Thermal correlation of the spin-½ XXZ model on the kagome lattice at T = 16

The infinite kagome lattice has sites A, B and C in each cell (x,y). The bonds are A–B, A–B(−1,0), A–C, A–C(0,−1), B–C, B–C(1,−1) and their translates, where a bare letter means cell 0. Each site has Pauli matrices X, Y, Z, and H is the sum of −XᵢXⱼ − YᵢYⱼ − 3 ZᵢZⱼ over bonds. Bound ⟨Z₁Z₂⟩, where spin 1 is on A and spin 2 is on B, in any equilibrium state at temperature T = 16 that has all of H's symmetries.

Bounds are rounded outwards (lower ones down, upper ones up), unless marked "about". Gaps come from the printed numbers.

In equilibrium no local operator a can lower the free energy, which gives the energy–entropy balance ⟨a†[H,a]⟩/T ≥ ⟨a†a⟩ ln(⟨a†a⟩/⟨aa†⟩). The right side is convex, and so at least its tangent (1 + t)⟨a†a⟩ − c⟨aa†⟩ whenever c ≥ eᵗ.

Number the nearby sites 3 = B(−1,0), 4 = C, 5 = C(0,−1), 6 = A(1,0), 7 = C(1,−1). Then [H, X₁] = 2iZ₁Y₂ − 6iY₁Z₂ + 2iZ₁Y₃ − 6iY₁Z₃ + 2iZ₁Y₄ − 6iY₁Z₄ + 2iZ₁Y₅ − 6iY₁Z₅ and [H, Z₁] = 2iY₁X₂ − 2iX₁Y₂ + 2iY₁X₃ − 2iX₁Y₃ + 2iY₁X₄ − 2iX₁Y₄ + 2iY₁X₅ − 2iX₁Y₅, and so on. Symmetry, with complex conjugation, reduces the averages needed below to m₁ = ⟨Z₁Z₂⟩, m₂ = ⟨X₁X₂⟩, m₃ = ⟨Z₂Z₃⟩, m₄ = ⟨Z₂Z₅⟩, m₅ = ⟨X₂X₃⟩ and m₆ = ⟨X₂X₅⟩. Each inequality is scaled to whole numbers.

For a lower bound:
a = X₁X₂ − Y₁Y₂ has ⟨a†a⟩ = 2 + 2m₁, ⟨aa†⟩ = 2 + 2m₁ and ⟨a†[H,a]⟩ = 96m₁ + 24m₂ + 24m₃ + 24m₄, and with t = 0, c = 1 gives 4m₁ + m₂ + m₃ + m₄ ≥ 0.
a = X₂ + X₁ + iY₁Z₂ has ⟨a†a⟩ = 3 − 2m₁ + 4m₂, ⟨aa†⟩ = 3 + 2m₁ and ⟨a†[H,a]⟩ = −8 + 56m₁ + 20m₂ − 12m₃ − 12m₄ + 4m₅ + 4m₆, and with t = 1/8, c = 17/15 gives −57 + 962m₁ − 390m₂ − 90m₃ − 90m₄ + 30m₅ + 30m₆ ≥ 0.
a = X₂ − X₁ − iY₁Z₂ + iZ₁Y₂ has ⟨a†a⟩ = 4 − 4m₁ − 8m₂, ⟨aa†⟩ = 4 + 4m₁ and ⟨a†[H,a]⟩ = −32 + 80m₁ + 96m₂ − 24m₃ − 24m₄ − 16m₅ − 16m₆, and with t = −1/4, c = 11/14 gives −26 + 156m₁ + 168m₂ − 21m₃ − 21m₄ − 14m₅ − 14m₆ ≥ 0.
Added with weights 243, 2, 3, these make −192 + 3364m₁ − 33m₂ + 18m₅ + 18m₆ ≥ 0. As no m exceeds 1 in size, m₁ ≥ 123/3364, about 0.037.

For an upper bound:
a = X₁X₂ + Y₁Y₂ has ⟨a†a⟩ = 2 − 2m₁, ⟨aa†⟩ = 2 − 2m₁ and ⟨a†[H,a]⟩ = 48m₁ + 24m₂ − 24m₃ − 24m₄, and with t = 0, c = 1 gives 2m₁ + m₂ − m₃ − m₄ ≥ 0.
a = X₂ + X₁ − iY₁Z₂ − iZ₁Y₂ has ⟨a†a⟩ = 4 + 4m₁, ⟨aa†⟩ = 4 − 4m₁ + 8m₂ and ⟨a†[H,a]⟩ = 16 + 112m₁ + 48m₂ + 24m₃ + 24m₄, and with t = 1, c = 11/4 gives 8 − 24m₁ + 50m₂ + 3m₃ + 3m₄ ≥ 0.
a = X₂ − X₁ + iY₁Z₂ − iZ₁Y₂ has ⟨a†a⟩ = 4 + 4m₁, ⟨aa†⟩ = 4 − 4m₁ − 8m₂ and ⟨a†[H,a]⟩ = 32 + 128m₁ + 48m₂ + 24m₃ + 24m₄, and with t = 3/2, c = 9/2 gives 20 − 40m₁ − 66m₂ + 3m₃ + 3m₄ ≥ 0.
Added with weights 31, 6, 5, these make 148 − 282m₁ + m₂ + 2m₃ + 2m₄ ≥ 0. As no m exceeds 1 in size, m₁ ≤ 51/94, about 0.543.

Imposing this for every a on k connected sites, at 12 equally spaced t up to ±1.1, with stationarity and positive density matrices on k + 1 sites, is a semidefinite program. Gaps are relative to a 14-site cluster's uncertified 0.21.
k | shapes of k sites | unknown averages | m₁ ≥ | m₁ ≤ | gap | time
1 | 1 | 2 | −0.204 | 1.000 | 573% | 0.1 s
2 | 1 | 6 | 0.058 | 0.531 | 225% | 0.1 s
3 | 3 | 52 | 0.123 | 0.406 | 135% | 2 s

At k = 3, the range is [−0.334, 1.000] without the balance inequalities, [0.123, 1.000] with only the negative t, [0.102, 0.407] with only the positive t, and [0.117, 0.433] with four t up to ±0.9. Leaving out stationarity changes neither end by as much as 0.001. At other temperatures, with the t spaced to suit, it is [0.043, 0.058] at T = 64, [0.080, 0.142] at T = 32, [0.159, 0.851] at T = 8 and [0.173, 1.000] at T = 4.